Raising a lower bound a few operators at a time: 6 electrons in 6 orbitals of triplet meta-xylylene with its C5–C6–C7–H14 dihedral at 60°

Triplet meta-xylylene (C₈H₈, SMILES [CH2]c1cccc([CH2])c1, with its heavy atoms numbered from the left), turned about its C6–C7 bond so that the dihedral C5–C6–C7–H14 is 60° (from 180°). Bond lengths in Å: C2–C3 1.43; C6–C8, C2–C8 1.41. We keep 6 electrons in 6 localized ROHF/6-31G orbitals of the triplet, and freeze the other 50. Filled in the mean field: 1 = σ(C6–C8), 2 = π(C3–C2–C8). Half filled: 3 = p(C7), 4 = p(C1). Empty: 5 = π*(C3–C2–C8), 6 = σ*(C6–C8).

Let a_p and b_p remove an up and a down electron from orbital p, and E_pq = a_p†a_q + b_p†b_q. Then H = Σ h_pq E_pq + ½ Σ (pq|rs) (E_pq E_rs − δ_qr E_ps) is defined by these rounded integrals, with h_pq = h_qp and (pq|rs) = (qp|rs) = (rs|pq). Any others are set to zero. That can drop small repulsion integrals, apart from their mean field, which we add to h. With that and the rounding, this H is only a model of the active space. Energies are in millihartree.
h11 = −2568, h22 = −1769, h33 = −1342, h44 = −1363, h55 = −1385, h66 = −1409, h12 = 1, h13 = −57, h15 = −4, h16 = 54, h23 = 43, h24 = 33, h25 = 62, h34 = −23, h35 = 36, h36 = 75, h45 = 107
(11|11) = 726, (11|22) = 281, (11|33) = 278, (11|44) = 198, (11|55) = 297, (11|66) = 667, (22|22) = 374, (22|33) = 156, (22|44) = 287, (22|55) = 394, (22|66) = 283, (33|33) = 515, (33|44) = 126, (33|55) = 159, (33|66) = 281, (44|44) = 432, (44|55) = 302, (44|66) = 202, (55|55) = 436, (55|66) = 300, (66|66) = 666
(12|12) = 7, (13|13) = 9, (15|15) = 10, (16|16) = 151, (24|24) = 47, (25|25) = 88, (26|26) = 5, (36|36) = 7, (45|45) = 46, (56|56) = 8
(11|13) = 43, (11|15) = 4, (11|16) = 6, (11|23) = −17, (11|24) = −48, (11|25) = 23, (11|34) = 9, (11|35) = −17, (11|36) = −27, (11|45) = −47, (22|13) = 14, (22|16) = −38, (22|25) = −73, (22|36) = −13, (22|45) = −6, (33|13) = −23, (33|16) = 29, (33|23) = −10, (33|24) = −21, (33|25) = 10, (33|34) = 4, (33|35) = −10, (33|36) = 25, (33|45) = −20, (44|13) = 8, (44|16) = −22, (44|24) = 79, (44|25) = −15, (44|34) = 5, (44|36) = −8, (44|45) = 79, (55|13) = 16, (55|16) = −45, (55|25) = −88, (55|36) = −15, (55|45) = −4, (66|13) = 37, (66|15) = 4, (66|16) = 9, (66|23) = −17, (66|24) = −45, (66|25) = 21, (66|34) = 9, (66|35) = −17, (66|36) = −26, (66|45) = −46
(12|14) = −5, (12|15) = 8, (12|26) = −5, (12|56) = −6, (13|16) = −13, (13|36) = −6, (14|15) = −6, (14|56) = 4, (15|26) = −6, (15|46) = 4, (15|56) = −8, (16|23) = 6, (16|24) = 5, (16|25) = −4, (16|34) = −5, (16|35) = 6, (16|36) = 16, (16|45) = 7, (24|25) = −12, (24|45) = 43, (25|45) = −9, (26|56) = 6, (46|56) = −4

E₀ is the lowest energy of this finite-basis H for 6 electrons with total spin 1. ⟨H⟩ is linear in the moments γ_pq = ⟨E_pq⟩ and Γ(pq|rs) = ⟨E_pq E_rs⟩ − δ_qr γ_ps, the spin-free one- and two-electron reduced density matrices (RDMs). As H is real, we can take the state to be real, with γ_pq = γ_qp and Γ(pq|rs) = Γ(rs|pq) = Γ(qp|sr). Minimizing ⟨H⟩ over all values of the moments that meet a chosen set of necessary conditions is a semidefinite program, and gives a lower bound (the variational 2-RDM method, or bootstrap).

Our operators are the excitations E_pq, the triplet excitations M_pq = √6 b_p†a_q, the singlet pairs S_pq = b_q a_p + b_p a_q, the triplet pairs T_pq = √6 a_q a_p, the hole pairs S† and T†, and c_p = √2 a_p and c†. The square roots only clear fractions. Averaging a state over all directions of its spin leaves γ and Γ unchanged, so we always do so, for trial states too. Then γ and Γ determine the averages of our operators' products. Normal ordering gives
⟨E_pq†E_rs⟩ = δ_pr γ_qs + Γ(qp|rs)
⟨M_pq†M_rs⟩ = 3δ_pr γ_qs − Γ(qp|rs) − 2Γ(qs|rp)
⟨S_pq†S_rs⟩ = Γ(pr|qs) + Γ(ps|qr)
⟨T_pq†T_rs⟩ = Γ(pr|qs) − Γ(ps|qr)
For holes, add 2δ_pq w_rs + 2δ_rs w_pq − δ_ps w_rq − δ_rq w_ps to each Γ(pq|rs), where w = δ − γ.

The N-representability conditions that we impose are:
- Sum rules, two for the number of electrons and one for the total spin: Σ γ_pp = 6, Σ_r Γ(pq|rr) = 5γ_pq and Σ Γ(pq|qp) = −10.
- Box bounds: 0 ≤ γ_pp ≤ 2, 0 ≤ Γ(pp|qq) ≤ 4, and any other γ is within ±1 and Γ within ±2.
- ⟨A†A⟩ ≥ 0 for each single operator A above.
- The square O†O has ⟨O†O⟩ ≥ 0 for every real combination O of the operators in a chosen basis, so that their moment matrix ⟨A†B⟩ is positive semidefinite. It has a block for each type of operator, and the constant 1 counts as type E. Complete blocks give the P (S, T), Q (S†, T†) and G (E, M) conditions.

This H is small enough to diagonalize, so we do that first. To make a trial state, we take the main kets of the exact lowest state, and optimize and round their amplitudes. This trial state, which we don't normalize, gives an upper bound. In its kets, pq creates the singlet pair a_p†b_q† + a_q†b_p†, pp creates a_p†b_p†, and a lone p creates a_p†.
ψ = 200|11 22 3 4⟩ − 22|11 45 2 3⟩ − 21|11 55 3 4⟩ − 13|22 66 3 4⟩ + 10|11 25 3 4⟩ + 9|11 44 2 3⟩ − 5|11 22 3 5⟩ − 4|11 44 3 5⟩ + 3|11 55 2 3⟩ + 2|22 33 4 6⟩ + 2|22 66 1 4⟩ − |12 56 3 4⟩ + |45 66 2 3⟩ + |55 66 3 4⟩
Its energy is U ≈ −7287.855, and its correlation energy, counted from its first ket, is 27. The orbitals hold 1.99, 1.96, 1.00, 1.00, 0.04 and 0.01 electrons. By the gap we mean U minus the lower bound, and by a gain or loss a rise or fall of the lower bound. We also solve with complete blocks beforehand, and use that bound and E₀ to judge our progress and decide when to stop.

We start from an empty basis, and add 36 operators by a quick search that, after each solve, takes the candidate with the highest estimated gain per operator. That gives this basis:
Block E: E11, E13, E15, E16, E22, E23, E24, E25, E33, E34, E35, E36, E42, E44, E45, E55, E61, E66
Block M: M12, M14, M15, M65
Block S: all but S12, S14, S15, S23, S26, S34, S35, S46 and S56
Block T†: T13†, T36†
The bound is then −7436.9.

At each step we look for single operators or small groups that would rule out the current minimizer, and shortlist them, mainly by cheap estimates that use ψ. We try each candidate by solving again, and keep the one that raises the bound most per operator. Those that we show or work through are picked afterwards: the winner, and a sample that favours large gains and violations. Choices are made before rounding, and ties or very near ties are broken arbitrarily. Gains, losses and computed bounds follow from the rounded gaps, so a very small gain or loss shows as zero. Moments, matrix entries, weights and other diagnostics are each rounded from unrounded values, so they can disagree in the last digits, or show as zero when small. Numbers are computed in floating point unless they are called proved. Proved bounds are rounded outwards, and the windows between them come from the printed numbers, as do percentages. By the minimizer we mean the optimal moments, taken near their analytic centre if they aren't unique.

The dual solution is a certificate: it writes ⟨H⟩ as the bound plus nonnegative terms, such as weighted squares. A term's slack is its value in ψ, so the slacks add up to the gap and show where the bound, or ψ, falls short. In a tight certificate, an operator's square can therefore have a large weight only if the operator nearly annihilates ψ. A certificate's split into squares isn't unique, so squares that we quote in different places can come from different splits.

Step 1. The gap is 149.0. We try 29 candidates, and show 9.
Slack in each block or other part of the certificate, leaving out any that rounds to zero: box bounds 102, single operators 5, E 15, M 2, S 25.
Terms with most slack, taking at most one from each block: 12(2 + Γ(26|65)) has 24; 12(2 − Γ(15|26)) has 24; 10(2 − Γ(12|26)) has 20.
(a) The minimizer has Γ(12|22) = −0.83 (0.00 in ψ; coefficient 0 in ⟨H⟩), γ22 = 1.92, Γ(11|22) = 3.83, Γ(12|21) = −1.92 and Γ(22|22) = 1.88. For O = M12 − M22,
⟨O†O⟩ = [3γ22 − 2Γ(11|22) − Γ(12|21)] + [3γ22 − 3Γ(22|22)] + 6Γ(12|22) = 0.02 + 0.12 − 4.98 = −4.84, against 0.09 in ψ.
Adding M22 gains 0.0. The new minimizer satisfies this square mainly by moving Γ(12|22) from −0.83 to 0.00.
(b) The minimizer has Γ(15|26) = 2 (0.01 in ψ; coefficient −12 in ⟨H⟩, counting every term with this moment), γ55 = 0.07, Γ(15|51) = −0.07 and Γ(26|62) = −0.01. For O = E15 − 0.6 E62,
⟨O†O⟩ = [γ55 + Γ(15|51)] + 0.36[γ22 + Γ(26|62)] − 1.2Γ(15|26) = 0.00 + 0.69 − 2.40 = −1.71, against 0.69 in ψ.
Adding E62 would constrain Γ(15|26) and γ12, whose box-bound terms have slack 24 + 2 = 26. It gains 23.1.
(c) The minimizer has Γ(15|26) = 2 (0.01 in ψ; coefficient −12 in ⟨H⟩) and Γ(26|65) = −2 (0.00 in ψ; coefficient 12 in ⟨H⟩). For A = M15, B = M65 and C = M62,
⟨A†A⟩ = 3γ55 − 2Γ(11|55) − Γ(15|51) = 0.04
⟨A†B⟩ = −Γ(15|56) − 2Γ(16|55) = −0.09, ⟨B†B⟩ = 3γ55 − 2Γ(55|66) − Γ(56|65) = 0.20
⟨A†C⟩ = −Γ(15|26) − 2Γ(16|25) = −2.33, ⟨B†C⟩ = 3γ25 − 2Γ(25|66) − Γ(26|65) = 2.37, ⟨C†C⟩ = 3γ22 − 2Γ(22|66) − Γ(26|62) = 5.75
So O = A − 0.9B + 0.6C has ⟨O†O⟩ = −2.9, against 2.2 in ψ.
Adding M62 would constrain Γ(26|65), Γ(15|26) and Γ(12|26), whose box-bound terms have slack 24 + 24 + 20 = 68. It gains 37.0.
Gains from other candidates: E43 → 1.2; E64 → 15.8; M21 → 8.7; M25 → 0.0; S26 → 0.0; T26 and T56 → 23.3.
We keep M62, which moves an electron from π(C3–C2–C8) to σ*(C6–C8) and flips its spin. The new certificate has M62 in the square of M15 − M65 + 0.83 M12 + 0.51 M62, with weight 12, and its cross terms with M62 supply all of the coefficient −10 of Γ(12|26) in ⟨H⟩.

Step 2. The gap is 112.0. We try 30 candidates, and show 9.
(a) The minimizer has Γ(46|65) = 2 (0.00 in ψ; coefficient −8 in ⟨H⟩), Γ(44|66) = 0.03, Γ(45|66) = 0.03, Γ(46|64) = −0.03, Γ(55|66) = 0.02 and Γ(56|65) = −0.02. For O = T46 + T56,
⟨O†O⟩ = [Γ(44|66) − Γ(46|64)] + [Γ(55|66) − Γ(56|65)] + 2[Γ(45|66) − Γ(46|65)] = 0.06 + 0.04 − 3.94 = −3.84, against 0.01 in ψ.
Adding T46 and T56 gains 15.4.
(b) The minimizer has Γ(12|55) = −0.83 (0.00 in ψ; coefficient 0 in ⟨H⟩), γ55 = 0.12, Γ(11|55) = 0.18, Γ(15|51) = −0.11, Γ(15|52) = 0.00, Γ(22|55) = 0.08 and Γ(25|52) = −0.05. For O = M15 − M25,
⟨O†O⟩ = [3γ55 − 2Γ(11|55) − Γ(15|51)] + [3γ55 − 2Γ(22|55) − Γ(25|52)] + 2[2Γ(12|55) + Γ(15|52)] = 0.11 + 0.25 − 3.32 = −2.96, against 0.10 in ψ.
Adding M25 gains 0.0. The new minimizer satisfies this square mainly by moving Γ(12|55) from −0.83 to 0.00.
(c) The minimizer has Γ(15|46) = −2 (0.00 in ψ; coefficient 8 in ⟨H⟩) and Γ(46|65) = 2 (0.00 in ψ; coefficient −8 in ⟨H⟩). For A = M15, B = M64 and C = M65,
⟨A†A⟩ = 3γ55 − 2Γ(11|55) − Γ(15|51) = 0.13
⟨A†B⟩ = −Γ(15|46) − 2Γ(16|45) = 2.43, ⟨B†B⟩ = 3γ44 − 2Γ(44|66) − Γ(46|64) = 2.98
⟨A†C⟩ = −Γ(15|56) − 2Γ(16|55) = −0.21, ⟨B†C⟩ = 3γ45 − 2Γ(45|66) − Γ(46|65) = −2.53, ⟨C†C⟩ = 3γ55 − 2Γ(55|66) − Γ(56|65) = 0.35
So O = A − B − 0.9C has ⟨O†O⟩ = −5.6, against 2.9 in ψ.
Adding M64 gains 29.2.
Gains from other candidates: E46 and E56 → 16.3; E64 → 14.9; M21 → 6.8; M22 → 0.0; M43 → 0.0; S14† and S56† → 16.7.
We keep M64, which moves an electron from p(C1) to σ*(C6–C8) and flips its spin. The new certificate has M64 in the square of M15 − M65 + 0.32 M62 − 0.19 M64, with weight 21, and its cross terms with M64 supply all of the coefficient 8 of Γ(15|46) in ⟨H⟩.

If a square averages to −v at the minimizer, forcing it up to zero should raise the bound by about kv²/2, where k is its stiffness. A new operator often gains more than that, since it allows other squares too. One extra solve gives the stiffness of every square: 1/k = gᵀ(∇²Φ)⁻¹g, where g is the gradient of that average with respect to the independent moments, and Φ = −μ Σ log det is the interior-point solver's barrier, summed over the blocks and scalar inequalities, at the central path's point with μ = gap/200. These estimates can be a poor guide, so we leave them out at steps where box bounds account for much of the gap.

Step 3. The gap is 82.8. We try 30 candidates, and show 13.
Slack by part: box bounds 7, single operators 5, E 19, M 23, S 29.
Terms with most slack: the square of M65 − 0.65 M15 − 0.56 M12 − 0.35 M62 + … with weight 21 has 19; the square of S55 + 0.62 S66 − 0.61 S45 − 0.48 S24 + … with weight 27 has 18; the square of E16 + 0.81 E33 + 0.74 E25 + 0.47 E35 + … with weight 37 has 9.
(a) The minimizer has Γ(12|66) = −0.83 (0.00 in ψ; coefficient 0 in ⟨H⟩) and γ12 = −1 (0.00 in ψ; coefficient 2 in ⟨H⟩). For A = E12, B = E66 and C = E11,
⟨A†A⟩ = γ22 + Γ(12|21) = 0
⟨A†B⟩ = Γ(12|66) = −0.83, ⟨B†B⟩ = γ66 + Γ(66|66) = 0.05
⟨A†C⟩ = γ12 + Γ(11|12) = −1.83, ⟨B†C⟩ = Γ(11|66) = 0.01, ⟨C†C⟩ = γ11 + Γ(11|11) = 3.81
So O = A + 0.7B + 0.4C has ⟨O†O⟩ = −2.0, against 0.65 in ψ.
Adding E12 would give the enlarged matrix the lowest eigenvalue −1.6, whose eigenvector's square has stiffness 0.41, which suggests a gain of 0.5. It gains 4.4.
(b) The minimizer has Γ(16|25) = −0.26 (0.01 in ψ; coefficient −8 in ⟨H⟩) and Γ(25|25) = −0.46 (−0.20 in ψ; coefficient 88 in ⟨H⟩). For A = E25, B = E16, C = E52 and D = E61,
⟨A†A⟩ = γ55 + Γ(25|52) = 0.08
⟨A†B⟩ = Γ(16|52) = 0.027, ⟨B†B⟩ = γ66 + Γ(16|61) = 0.03
⟨A†C⟩ = Γ(25|25) = −0.46, ⟨B†C⟩ = Γ(16|25) = −0.26, ⟨C†C⟩ = γ22 + Γ(25|52) = 1.88
⟨A†D⟩ = Γ(16|25) = −0.26, ⟨B†D⟩ = Γ(16|16) = −0.20, ⟨C†D⟩ = Γ(16|52) = 0.03, ⟨D†D⟩ = γ11 + Γ(16|61) = 1.94
So O = A + 0.7B + 0.3C + 0.2D has ⟨O†O⟩ = −0.16, against 0.13 in ψ.
Adding E52 would give eigenvalue −0.12 and stiffness 46, so we expect 0.3. It gains 8.3.
Gains from other candidates: E21 → 2.0; E54 → 5.5; E62 → 7.7; M21 → 5.9; M22 → 0.0; M41 → 0.4; M55 → 0.1; S26 → 0.0; S11† and S22† → 3.2; S26† and S46† → 4.5; T26 and T46 → 5.2.
We keep E52, which moves an electron from π(C3–C2–C8) to π*(C3–C2–C8). To see why E25 and E52 go together, note that E25|11 55 3 4⟩ = E52|11 22 3 4⟩. These kets have amplitudes −21 and 200 in ψ, so they cancel in E25 + 0.1 E52. Its square averages to 0.00086 in ψ, against 0.022 for E25 alone. The new certificate has E52 in the square of E25 − 0.4 E22 − 0.29 E55 + 0.22 E52 + …, with weight 102, and its cross terms with E52 supply 44 of the coefficient 88 of Γ(25|25) in ⟨H⟩.

Step 4. The gap is 74.5. We try 30 candidates, and show 12.
(a) The minimizer has Γ(12|22) = −0.83 (0.00 in ψ; coefficient 0 in ⟨H⟩), γ22 = 1.92, Γ(11|22) = 3.79, Γ(12|21) = −1.92 and Γ(22|22) = 1.88. For O = M12 − M22,
⟨O†O⟩ = [3γ22 − 2Γ(11|22) − Γ(12|21)] + [3γ22 − 3Γ(22|22)] + 6Γ(12|22) = 0.10 + 0.12 − 4.98 = −4.76, against 0.09 in ψ.
Adding M22 would give eigenvalue −2.4 and stiffness 0.033, so we expect 0.1. It gains 0.0. The new minimizer satisfies this square mainly by moving Γ(12|22) from −0.83 to 0.00.
(b) The minimizer has Γ(24|45) = −0.47 (−0.17 in ψ; coefficient 86 in ⟨H⟩), γ44 = 1.01, Γ(24|42) = −1.00 and Γ(45|54) = 0.10. For O = E24 + 0.4 E54,
⟨O†O⟩ = [γ44 + Γ(24|42)] + 0.16[γ44 + Γ(45|54)] + 0.8Γ(24|45) = 0.010 + 0.178 − 0.376 = −0.188, against 0.060 in ψ.
Adding E54 would give eigenvalue −0.17 and stiffness 170, so we expect 2.5. It gains 7.5.
(c) The minimizer has Γ(15|26) = 0.88 (0.01 in ψ; coefficient −12 in ⟨H⟩), γ55 = 0.10, Γ(15|51) = −0.09 and Γ(26|62) = −0.02. For O = E15 − 0.4 E62,
⟨O†O⟩ = [γ55 + Γ(15|51)] + 0.16[γ22 + Γ(26|62)] − 0.8Γ(15|26) = 0.01 + 0.30 − 0.70 = −0.39, against 0.30 in ψ.
Adding E62 would give eigenvalue −0.43 and stiffness 3.2, so we expect 0.3. It gains 7.9.
Gains from other candidates: E12 → 6.5; M21 → 7.8; M24, M42 and M66 → 4.9; M41 → 0.8; M55 → 0.1; S15 → 0.3; S26† and S46† → 4.2; T26 and T46 → 4.8; T25† → 0.1.
We keep E62, which moves an electron from π(C3–C2–C8) to σ*(C6–C8).

Step 5. The gap is 66.6. We try 31 candidates, and show 6.
The off-diagonal moments that lower the minimizer's energy most, relative to ψ, are Γ(24|45) = −0.45 (−0.17 in ψ; coefficient 86 in ⟨H⟩), Γ(25|25) = −0.39 (−0.20 in ψ; coefficient 88 in ⟨H⟩), Γ(26|65) = −0.98 (0.00 in ψ; coefficient 12 in ⟨H⟩) and Γ(12|12) = −1.48 (0.00 in ψ; coefficient 7 in ⟨H⟩).
add | lowest eigenvector of the enlarged matrix | eigenvalue −v | eigenvector's square in ψ | k | kv²/2 | gain
E12 | 0.8 E12 + 0.4 E55 + 0.3 E66 + 0.3 E11 + … | −1.7 | 0.30 | 0.38 | 0.5 | 9.4
M21 | 0.7 M21 − 0.7 M12 + 0.2 M14 − 0.05 M15 + … | −4.4 | 0.08 | 0.56 | 5.4 | 7.4
M66 | 0.7 M66 + 0.7 M12 + 0.1 M62 + … | −3.1 | 0.11 | 0.10 | 0.5 | 0.0
S15 | 0.7 S25 + 0.7 S15 − 0.08 S55 + 0.07 S11 + … | −0.80 | 0.043 | 0.27 | 0.1 | 0.2
S26†, S46† | 0.8 S26† − 0.6 S46† | −1.5 | 0.46 | 11 | 12 | 2.5
T26, T46 | 0.7 T26 + 0.7 T46 | −1.9 | 0.02 | 10 | 18 | 3.0
We keep E12, which moves an electron from π(C3–C2–C8) to σ(C6–C8). Since E12 puts an electron into the nearly full σ(C6–C8), it nearly annihilates ψ, and its square averages to only 0.0087 there. The new certificate has E12 in the square of E12 + 0.26 E15 − 0.08 E62 + …, with weight 72, and its cross terms with E12 supply 37 of the coefficient 124 of γ25 in ⟨H⟩.

Step 6. The gap is 57.2. We try 31 candidates, and show 9.
Slack by part: box bounds 3, single operators 2, E 19, M 13, S 20.
Terms with most slack: the square of S66 + 0.93 S55 − 0.86 S45 + 0.76 S25 + … with weight 11 has 15; the square of M65 − 0.15 M62 + 0.11 M12 + 0.11 M64 + … with weight 41 has 11.
(a) The minimizer has Γ(12|12) = −1.50 (0.00 in ψ; coefficient 7 in ⟨H⟩), γ11 = 1.98, γ22 = 1.90, Γ(11|22) = 3.80 and Γ(12|21) = −1.90. For O = M12 − M21,
⟨O†O⟩ = [3γ22 − 2Γ(11|22) − Γ(12|21)] + [3γ11 − 2Γ(11|22) − Γ(12|21)] + 6Γ(12|12) = 0.00 + 0.24 − 9.00 = −8.76, against 0.15 in ψ.
Adding M21 would give eigenvalue −4.5 and stiffness 0.55, so we expect 5.6. It gains 7.3.
(b) The minimizer has Γ(26|64) = 2 (0.00 in ψ; coefficient 0 in ⟨H⟩), Γ(26|65) = −1.00 (0.00 in ψ; coefficient 12 in ⟨H⟩), γ66 = 0.02, Γ(26|62) = −0.02, Γ(46|64) = −0.02, Γ(46|65) = 0.61 and Γ(56|65) = −0.02. For O = E26 − 0.9 E46 + 0.6 E56,
⟨O†O⟩ = [γ66 + Γ(26|62)] + 0.81[γ66 + Γ(46|64)] + 0.36[γ66 + Γ(56|65)] − 1.8Γ(26|64) + 1.2Γ(26|65) − 1.08Γ(46|65) = 0.00 + 0.00 + 0.00 − 3.60 − 1.20 − 0.66 = −5.46, against 0.01 in ψ.
Adding E26, E46 and E56 would give eigenvalue −3.5 and stiffness 0.36, so we expect 2.2. They gain 14.2, and separately they gain 0.8, 0.1 and 0.2.
Gains from other candidates: E21 → 4.7; E54 → 6.7; E65 → 6.3; M22 → 0.1; S12 → 0.3; S26† and S46† → 2.6; T26 and T46 → 3.1.
We keep M21, which moves an electron from σ(C6–C8) to π(C3–C2–C8) and flips its spin. Since M21 puts an electron into the nearly full π(C3–C2–C8), it nearly annihilates ψ, and its square averages to only 0.13 there. The new certificate has M21 in the square of M15 − 0.43 M21 − 0.29 M14 + 0.22 M12 + …, with weight 6.8, and its cross terms with M21 supply 3.9 of the coefficient 7 of Γ(12|12) in ⟨H⟩.

Step 7. The gap is 49.9. We try 31 candidates.
Off the diagonal, the energy is lowered most by Γ(24|45) = −0.40 (−0.17 in ψ; coefficient 86 in ⟨H⟩), Γ(25|25) = −0.40 (−0.20 in ψ; coefficient 88 in ⟨H⟩), Γ(26|65) = −1.20 (0.00 in ψ; coefficient 12 in ⟨H⟩) and Γ(11|45) = 0.05 (−0.07 in ψ; coefficient −94 in ⟨H⟩).
As a check, we then solve for each operator not yet in block E, with these gains: the constant → 0.0; E14 → 0.8; E21 → 0.8; E26 → 0.9; E31 → 2.0; E32 → 0.4; E41 → 0.9; E43 → 1.3; E46 → 0.7; E51 → 0.5; E53 → 0.8; E54 → 7.5; E56 → 0.7; E63 → 0.2; E64 → 3.5; E65 → 8.5.
And for each not yet in block M: M11 → 0.1; M13 → 0.1; M16 → 0.0; M22 → 0.1; M23 → 0.0; M24 → 0.0; M25 → 0.0; M26 → 1.1; M31 → 0.0; M32 → 0.0; M33 → 0.0; M34 → 0.0; M35 → 0.0; M36 → 0.0; M41 → 0.4; M42 → 0.0; M43 → 0.0; M44 → 0.0; M45 → 0.0; M46 → 0.7; M51 → 0.5; M52 → 0.1; M53 → 0.0; M54 → 0.0; M55 → 0.0; M56 → 0.9; M61 → 0.1; M63 → 0.0; M66 → 0.1.
The best of these is also the best of our candidates. We keep E65, which moves an electron from π*(C3–C2–C8) to σ*(C6–C8).

Step 8. The gap is 41.4. We try 31 candidates, and show 9.
Slack by part: box bounds 0.8, single operators 2.5, E 21.1, M 5.6, S 11.4.
Terms with most slack: the square of E24 + 0.91 E45 + 0.71 E25 + 0.71 E44 + … with weight 50 has 6; the square of S45 − 0.89 S55 − 0.89 S66 + 0.43 S24 + … with weight 27 has 5; the square of M65 − 0.96 M15 + 0.32 M64 − 0.08 M14 + … with weight 13 has 5.
(a) The minimizer has Γ(11|56) = 0.39 (0.00 in ψ; coefficient 0 in ⟨H⟩), Γ(11|55) = 0.15, Γ(11|66) = 0.01, Γ(15|51) = −0.08, Γ(15|61) = −0.20 and Γ(16|61) = 0.01. For O = S16 − 0.9 S15,
⟨O†O⟩ = [Γ(11|66) + Γ(16|61)] + 0.81[Γ(11|55) + Γ(15|51)] − 1.8[Γ(11|56) + Γ(15|61)] = 0.02 + 0.06 − 0.34 = −0.26, against 0.033 in ψ.
Adding S15 would give eigenvalue −0.17 and stiffness 10, so we expect 0.1. It gains 0.3. The new minimizer satisfies this square mainly by moving Γ(11|56) from 0.39 to 0.04.
(b) The minimizer has Γ(26|65) = −0.48 (0.00 in ψ; coefficient 12 in ⟨H⟩), Γ(22|66) = 0.02, Γ(25|66) = 0.00, Γ(26|62) = −0.02, Γ(55|66) = 0.00 and Γ(56|65) = 0.00. For O = T26 − T56,
⟨O†O⟩ = [Γ(22|66) − Γ(26|62)] + [Γ(55|66) − Γ(56|65)] − 2[Γ(25|66) − Γ(26|65)] = 0.04 + 0.00 − 0.96 = −0.92, against 0.028 in ψ.
Adding T26 and T56 would give eigenvalue −0.46 and stiffness 75, so we expect 7.9. They gain 3.3.
(c) The minimizer has Γ(24|45) = −0.47 (−0.17 in ψ; coefficient 86 in ⟨H⟩), γ44 = 1.01, Γ(24|42) = −1.00 and Γ(45|54) = 0.08. For O = E24 + 0.4 E54,
⟨O†O⟩ = [γ44 + Γ(24|42)] + 0.16[γ44 + Γ(45|54)] + 0.8Γ(24|45) = 0.010 + 0.174 − 0.376 = −0.192, against 0.060 in ψ.
Adding E54 would give eigenvalue −0.18 and stiffness 440, so we expect 7.1. It gains 11.1.
Gains from other candidates: E21 → 0.6; M22 → 0.1; M22, M26 and M66 → 1.5; M26 → 1.3; M66 → 0.1; S56 → 0.1.
We keep E54, which moves an electron from p(C1) to π*(C3–C2–C8). Note that E24|11 45 2 3⟩ = E54|11 22 3 4⟩ and E24|11 25 3 4⟩ = −E54|11 22 3 4⟩. In ψ, |11 45 2 3⟩, |11 25 3 4⟩ and |11 22 3 4⟩ have amplitudes −22, 10 and 200, so they cancel in E24 + 0.16 E54. Its square averages to 0.0085 in ψ, against 0.038 for E24 alone. The new certificate has E54 in the square of E24 + 0.66 E45 + 0.66 E44 + 0.21 E54 + …, with weight 93, and its cross terms with E54 supply 39 of the coefficient 86 of Γ(24|45) in ⟨H⟩.

Step 9. The gap is 30.3. We try 31 candidates, and show 10.
Off the diagonal, the energy is lowered most by Γ(25|25) = −0.35 (−0.20 in ψ; coefficient 88 in ⟨H⟩), Γ(11|24) = 0.20 (0.10 in ψ; coefficient −96 in ⟨H⟩), γ45 = −0.07 (−0.04 in ψ; coefficient 214 in ⟨H⟩) and Γ(24|45) = −0.26 (−0.17 in ψ; coefficient 86 in ⟨H⟩).
add | eigenvector | −v | in ψ | k | kv²/2 | gain
E26 | 0.8 E26 + 0.4 E22 + 0.3 E16 − 0.3 E66 + … | −2.4 | 1.0 | 0.14 | 0.4 | 0.9
E64 | 0.6 E62 − 0.6 E64 + 0.3 E65 + 0.2 E61 + … | −1.2 | 1.5 | 0.37 | 0.3 | 2.4
M22 | 0.8 M22 − 0.5 M62 − 0.1 M64 − 0.1 M12 + … | −3.7 | 1.8 | 0.048 | 0.3 | 0.1
M26 | 0.7 M26 + 0.6 M14 + 0.3 M12 − 0.1 M15 + … | −0.88 | 0.014 | 1.7 | 0.7 | 1.0
M66 | 0.8 M66 + 0.4 M62 − 0.3 M12 − 0.3 M21 + … | −4.9 | 1.1 | 0.034 | 0.4 | 0.1
S12 | 0.9 S16 + 0.4 S12 + 0.2 S36 − 0.2 S66 + … | −0.40 | 0.29 | 2.6 | 0.2 | 0.2
S46 | 0.8 S46 + 0.5 S24 − 0.1 S25 − 0.1 S44 + … | −0.68 | 0.27 | 0.081 | <0.1 | 0.0
S11†, S33† | 0.7 S33† + 0.7 S11† | −0.27 | 0.009 | 31 | 1.1 | 0.9
T26, T56 | 0.7 T56 − 0.7 T26 | −0.34 | 0.013 | 97 | 5.6 | 2.3
T23† | 0.9 T23† + 0.5 T36† − 0.2 T13† | −0.88 | 0.68 | 0.10 | <0.1 | 0.1
We keep E64, which moves an electron from p(C1) to σ*(C6–C8).

Step 10. The gap is 27.92. We try 31 candidates, and show 11.
Slack by part: single operators 2.1, E 15.0, M 3.9, S 6.9.
Terms with most slack: the square of E16 + 0.99 E35 + 0.98 E23 − 0.74 E34 + … with weight 22 has 4.5; the square of S66 + 0.68 S55 − 0.49 S36 − 0.39 S45 + … with weight 47 has 3.9; the square of M65 − 0.54 M15 − 0.39 M12 + 0.25 M64 + … with weight 10 has 3.3.
(a) The minimizer has Γ(13|13) = −0.12 (0.00 in ψ; coefficient 9 in ⟨H⟩) and Γ(13|16) = 0.13 (0.01 in ψ; coefficient −26 in ⟨H⟩). For A = E13, B = E16, C = E34 and D = E31,
⟨A†A⟩ = γ33 + Γ(13|31) = 0.010
⟨A†B⟩ = γ36 + Γ(13|61) = −0.011, ⟨B†B⟩ = γ66 + Γ(16|61) = 0.019
⟨A†C⟩ = Γ(13|43) = 0.013, ⟨B†C⟩ = Γ(16|43) = −0.016, ⟨C†C⟩ = γ44 + Γ(34|43) = 0.021
⟨A†D⟩ = Γ(13|13) = −0.122, ⟨B†D⟩ = Γ(13|16) = 0.13, ⟨C†D⟩ = γ14 + Γ(13|34) = 0.06, ⟨D†D⟩ = γ11 + Γ(13|31) = 0.99
So O = A − 0.9B − 0.9C + 0.3D has ⟨O†O⟩ = −0.074, against 0.11 in ψ.
Adding E31 would give eigenvalue −0.041 and stiffness 3.7, so we expect less than 0.01. It gains 1.75.
(b) The minimizer has Γ(16|34) = 0.20 (0.00 in ψ; coefficient −10 in ⟨H⟩), γ33 = 1.00, γ66 = 0.02, Γ(16|61) = 0.00 and Γ(34|43) = −1.00. For O = E16 − E43,
⟨O†O⟩ = [γ66 + Γ(16|61)] + [γ33 + Γ(34|43)] − 2Γ(16|34) = 0.02 + 0.00 − 0.40 = −0.38, against 0.021 in ψ.
Adding E43 would give eigenvalue −0.22 and stiffness 1.6, so we expect 0.04. It gains 1.77.
(c) The minimizer has Γ(22|22) = 1.82 (1.94 in ψ) and Γ(25|25) = −0.34 (−0.20 in ψ; coefficient 88 in ⟨H⟩). For A = S22† and B = S55†,
⟨A†A⟩ = 4 − 4γ22 + 2Γ(22|22) = 0
⟨A†B⟩ = 2Γ(25|25) = −0.67, ⟨B†B⟩ = 4 − 4γ55 + 2Γ(55|55) = 3.87
So O = A + 0.2B has ⟨O†O⟩ = −0.11, against 0.037 in ψ.
Adding S22† and S55† would give eigenvalue −0.11 and stiffness 410, so we expect 2.5. They gain 1.50.
Gains from other candidates: E21 → 0.67; E46 → 0.61; M22 → 0.07; M51 → 0.27; M61 → 0.03; M66 → 0.07; S26 → 0.07; T26 and T56 → 1.82.
We keep E43, which moves an electron from p(C7) to p(C1).

Step 11. The gap is 26.15. We try 30 candidates, and show 9.
(a) The minimizer has Γ(22|26) = −1.58 (0.00 in ψ; coefficient 0 in ⟨H⟩), Γ(22|22) = 1.83, Γ(22|66) = 0.02 and Γ(26|62) = −0.02. For O = S26 + 0.6 S22,
⟨O†O⟩ = [Γ(22|66) + Γ(26|62)] + 0.72Γ(22|22) + 2.4Γ(22|26) = 0.00 + 1.32 − 3.79 = −2.47, against 1.4 in ψ.
Adding S26 would give eigenvalue −2.6 and stiffness 0.082, so we expect 0.28. It gains 0.06. The new minimizer satisfies this square mainly by moving Γ(22|26) from −1.58 to 0.00.
(b) The minimizer has Γ(13|16) = 0.13 (0.01 in ψ; coefficient −26 in ⟨H⟩) and Γ(13|13) = −0.12 (0.00 in ψ; coefficient 9 in ⟨H⟩). For A = E13, B = E16, C = E31 and D = E61,
⟨A†A⟩ = γ33 + Γ(13|31) = 0.010
⟨A†B⟩ = γ36 + Γ(13|61) = −0.012, ⟨B†B⟩ = γ66 + Γ(16|61) = 0.019
⟨A†C⟩ = Γ(13|13) = −0.119, ⟨B†C⟩ = Γ(13|16) = 0.134, ⟨C†C⟩ = γ11 + Γ(13|31) = 0.99
⟨A†D⟩ = Γ(13|16) = 0.13, ⟨B†D⟩ = Γ(16|16) = −0.17, ⟨C†D⟩ = Γ(13|61) = −0.03, ⟨D†D⟩ = γ11 + Γ(16|61) = 1.99
So O = A − B + 0.2C − 0.1D has ⟨O†O⟩ = −0.048, against 0.043 in ψ.
Adding E31 would give eigenvalue −0.039 and stiffness 26, so we expect 0.02. It gains 1.79.
(c) The minimizer has γ26 = −0.87 (0.00 in ψ; coefficient 0 in ⟨H⟩), Γ(26|66) = 0.71 (0.00 in ψ; coefficient 0 in ⟨H⟩), γ22 = 1.92, γ66 = 0.02 and Γ(66|66) = 0.02. For O = M66 + 0.6 M62,
⟨O†O⟩ = [3γ66 − 3Γ(66|66)] + 0.36[3γ22 − 2Γ(22|66) − Γ(26|62)] + 1.2[3γ26 − 3Γ(26|66)] = 0.00 + 2.07 − 5.69 = −3.62, against 2.1 in ψ.
Adding M66 would give eigenvalue −3.2 and stiffness 0.036, so we expect 0.18. It gains 0.06.
Gains from other candidates: E26 → 0.67; M26 → 0.75; S12 → 0.06; S22† and S55† → 1.57; T26 and T56 → 1.95; T25† → 0.02.
We keep E31, which moves an electron from σ(C6–C8) to p(C7). The new certificate has E31 in the square of E16 − 0.45 E13 + 0.33 E33 − 0.06 E31 + …, with weight 133, and its cross terms with E31 supply −17 of the coefficient −26 of Γ(13|16) in ⟨H⟩.

Step 12. The gap is 24.36. We try 30 candidates, and show 12.
(a) The minimizer has Γ(22|26) = −1.54 (0.00 in ψ; coefficient 0 in ⟨H⟩), Γ(22|22) = 1.85, Γ(22|66) = 0.02 and Γ(26|62) = −0.02. For O = S26 + 0.6 S22,
⟨O†O⟩ = [Γ(22|66) + Γ(26|62)] + 0.72Γ(22|22) + 2.4Γ(22|26) = 0.00 + 1.33 − 3.70 = −2.37, against 1.4 in ψ.
Adding S26 would give eigenvalue −2.4 and stiffness 0.077, so we expect 0.22. It gains 0.07. The new minimizer satisfies this square mainly by moving Γ(22|26) from −1.54 to −0.01.
(b) The minimizer has Γ(26|64) = −0.92 (0.00 in ψ; coefficient 0 in ⟨H⟩). For A = T26, B = T46 and C = T56,
⟨A†A⟩ = Γ(22|66) − Γ(26|62) = 0.03
⟨A†B⟩ = Γ(24|66) − Γ(26|64) = 0.92, ⟨B†B⟩ = Γ(44|66) − Γ(46|64) = 0.03
⟨A†C⟩ = Γ(25|66) − Γ(26|65) = 0.31, ⟨B†C⟩ = Γ(45|66) − Γ(46|65) = −0.26, ⟨C†C⟩ = Γ(55|66) − Γ(56|65) = 0.02
So O = A − B − 0.5C has ⟨O†O⟩ = −2.3, against 0.04 in ψ.
Adding T26, T46 and T56 would give eigenvalue −1.0 and stiffness 1.9, so we expect 1.0. They gain 3.52.
(c) The minimizer has γ26 = −0.81 (0.00 in ψ; coefficient 0 in ⟨H⟩), γ22 = 1.92, γ66 = 0.02, Γ(24|42) = −0.93, Γ(24|46) = −0.11 and Γ(46|64) = −0.02. For O = E46 + 0.6 E42,
⟨O†O⟩ = [γ66 + Γ(46|64)] + 0.36[γ22 + Γ(24|42)] + 1.2[γ26 + Γ(24|46)] = 0.00 + 0.36 − 1.10 = −0.74, against 0.36 in ψ.
Adding E46 would give eigenvalue −0.91 and stiffness 0.54, so we expect 0.22. It gains 0.61.
Gains from other candidates: E26 → 0.79; E32 → 0.51; E56 → 0.86; M22 → 0.05; M26 → 0.83; M36 → 0.00; M66 → 0.05; S12 → 0.06; T26 and T56 → 1.77.
We keep T26, T46 and T56. The new certificate has T26 in the square of T56 − 0.95 T26 + 0.05 T46, with weight 5.1, and its cross terms with T26 supply 10 of the coefficient 12 of Γ(26|65) in ⟨H⟩.

In tables, O combines the new operators, and perhaps some already in the basis, so that its square has a negative average at the minimizer.

Steps 13 to 16, showing only what we keep:
step | gap | add | O | ⟨O†O⟩ | in ψ | gain
13 | 20.84 | E53 | E43 − 0.6 E16 − 0.2 E53 | −0.029 | 0.043 | 1.33
14 | 19.51 | E14 | E14 − E23 | −1.3 | 0.02 | 1.18
15 | 18.33 | E26 | E26 + 0.5 E22 | −1.8 | 1.0 | 0.79
16 | 17.54 | E32 | E16 + 0.2 E32 + 0.1 E61 | −0.023 | 0.042 | 0.79

Step 17. The gap is 16.75. We try 31 candidates, and show 6.
Off the diagonal, the energy is lowered most by γ45 = −0.09 (−0.04 in ψ; coefficient 214 in ⟨H⟩), Γ(16|16) = −0.18 (−0.13 in ψ; coefficient 151 in ⟨H⟩), Γ(11|24) = 0.19 (0.10 in ψ; coefficient −96 in ⟨H⟩) and Γ(25|25) = −0.29 (−0.20 in ψ; coefficient 88 in ⟨H⟩).
Gains from some candidates: E21 → 0.64; M51 → 0.13; M66 → 0.02; S46 → 0.01; S56 → 0.02; S22† and S55† → 0.77.
A larger group can help where its members can't. So when progress is slow, we may also add many of a block's operators at once, and repeatedly drop those that the certificate needs least. Of the groups along the way that are small enough for one step (never over 14) and keep over 15% of the gain that the pruning starts with, we take the one that gains most per operator. Blocks that are hardly violated or lack fewer than four operators are left out. A dash means that the operators added gain too little to be worth pruning, or that pruning left no such group.
block | lowest eigenvalue if complete | missing operators | gain from all | group left by pruning | its gain | per operator
E | −0.40 | 7 | 2.64 | 1, E21, E46, E51, E56, E63 | 2.51 | 0.42
M | −1.4 | 29 | 10.00 | M16, M25, M44, M51, M52, M61 | 4.62 | 0.77
S | −0.50 | 9 | 1.67 | S12, S26, S56 | 1.05 | 0.35
S† | −0.30 | 21 | 4.42 | S11†, S22†, S24†, S45†, S55†, S66† | 2.68 | 0.45
T | −0.50 | 12 | 0.30 | – | – | –
T† | −0.18 | 13 | 0.25 | – | – | –
c | −0.12 | 6 | 0.01 | – | – | –
We keep M16, M25, M44, M51, M52 and M61.

Steps 18 to 22, showing only what we keep:
step | gap | add | O | ⟨O†O⟩ | in ψ | gain
18 | 12.13 | E21 | E26 − 0.9 E21 | −0.27 | 0.034 | 0.96
19 | 11.17 | E51 | E14 − 0.8 E15 − 0.1 E51 | −0.025 | 0.024 | 0.74
20 | 10.43 | E46 | E15 − E46 | −1.5 | <0.01 | 0.59
21 | 9.84 | M33 | M16 + 0.1 M33 − 0.08 M61 | −0.016 | 0.032 | 0.54
22 | 9.30 | S22†, S44† | S44† + 0.8 S22† | −0.30 | 0.035 | 1.15

With 30 operators added, the bound is −7296.01 and the gap is 8.15. We stop here to keep the program small.

To judge what completing one block would gain, we can add up kv²/2 over the negative eigenvectors that it would have at the last minimizer:
block | lowest eigenvalue | Σ kv²/2 | gain
E | −0.038 | 0.10 | 0.98
M | −0.082 | 0.04 | 2.78
S | −0.052 | 0.02 | 0.42
S† | −0.15 | 0.27 | 2.57
T | −0.0085 | <0.01 | 0.13
T† | −0.010 | 0.04 | 0.20
Completing every block, which gives all of P, Q and G, would leave a gap of 3.33. Adding the T1 and T2 conditions as well, ⟨O†O + OO†⟩ ≥ 0 for every cubic O, would leave 0.501.

To see which of the first 18 choices still matter, we take each out of the final basis in turn:
operators | gain when added | loss if removed now
M62 | 37.0 | 0.00
M64 | 29.2 | 0.01
E52 | 8.3 | 3.64
E62 | 7.9 | 0.06
E12 | 9.4 | 1.01
M21 | 7.3 | 0.02
E65 | 8.5 | 0.77
E54 | 11.1 | 3.75
E64 | 2.4 | 0.29
E43 | 1.77 | 1.62
E31 | 1.79 | 2.59
T26, T46, T56 | 3.52 | 3.46
E53 | 1.33 | 1.75
E14 | 1.18 | 1.57
E26 | 0.79 | 1.40
E32 | 0.79 | 1.88
M16, M25, M44, M51, M52, M61 | 4.62 | 6.28
E21 | 0.96 | 1.07

A cheaper search takes the candidate with the highest score per operator at each step, without trying the others. Let −v be the lowest eigenvalue that the candidate's block would have at the minimizer, and s the average in ψ of that eigenvector's square. To offset the factors √6, we divide the violations in blocks M, T and T† by 3 before comparing them. From the same start, each score picks up to 14 operators, and stops sooner if it finds no candidate that fits. These are its picks, and the gap after each:
By the violation v: M21 → 140.3; E12 → 136.3; E62 → 94.0; S26 → 94.0; S56 → 70.1; S46 → 54.1; E64 → 38.2; E46 → 38.2; E43 → 36.9; E26 → 35.8; E54 → 29.05; E14 → 27.98; S11† and S33† → 26.92.
By the relative violation v/(v + s): S26 → 149.0; E26 → 149.0; E56 → 124.6; E46 → 108.4; M22 → 108.4; M16 → 88.7; M24 → 88.7; M11 → 88.7; M21 → 77.7; E43 → 76.4; E12 → 74.2; E14 → 72.7; E65 → 71.3; M61 → 70.4.
By their product v²/(v + s): M21 → 140.3; E12 → 136.3; E62 → 94.0; S26 → 94.0; S56 → 70.1; S46 → 54.1; E64 → 38.2; E26 → 37.2; E43 → 35.9; E54 → 29.17; S11† and S33† → 28.10; S15 → 25.92; S44† → 25.84.
The search above left 20.84 after 14 operators.

The sum-of-squares certificate for the conditions that we chose, rounded to rational numbers and verified in exact arithmetic, proves E₀ ≥ −7296.01. These are some of its main squares:
weight | operator | slack
349 | E16 + 0.1 E33 − 0.09 E55 + 0.08 E61 + … | 0.6
152 | S66 + 0.08 S11 + 0.05 S13 − 0.03 S45 + … | 0.3
107 | E11 + 0.95 E66 − 0.69 E44 − 0.65 E22 + … | 0.4
101 | M16 − 0.08 M61 + … | 0.3
91 | M25 − 0.12 M44 − 0.12 M52 + … | 0.8
59 | E24 + 0.85 E45 + 0.8 E44 − 0.42 E22 + … | 0.5
Note that E16|22 66 3 4⟩ = E61|11 22 3 4⟩. These kets have amplitudes −13 and 200 in ψ, so they cancel in E16 + 0.065 E61. Its square averages to 0.00031 in ψ, against 0.0085 for E16 alone.

With the trial state, we have proved −7296.01 ≤ E₀ ≤ −7287.85, a window of 8.16, or 30% of ψ's correlation energy. Our earlier diagonalization gave E₀ ≈ −7288.29, so the lower bound is off by 7.72 and the upper by 0.44.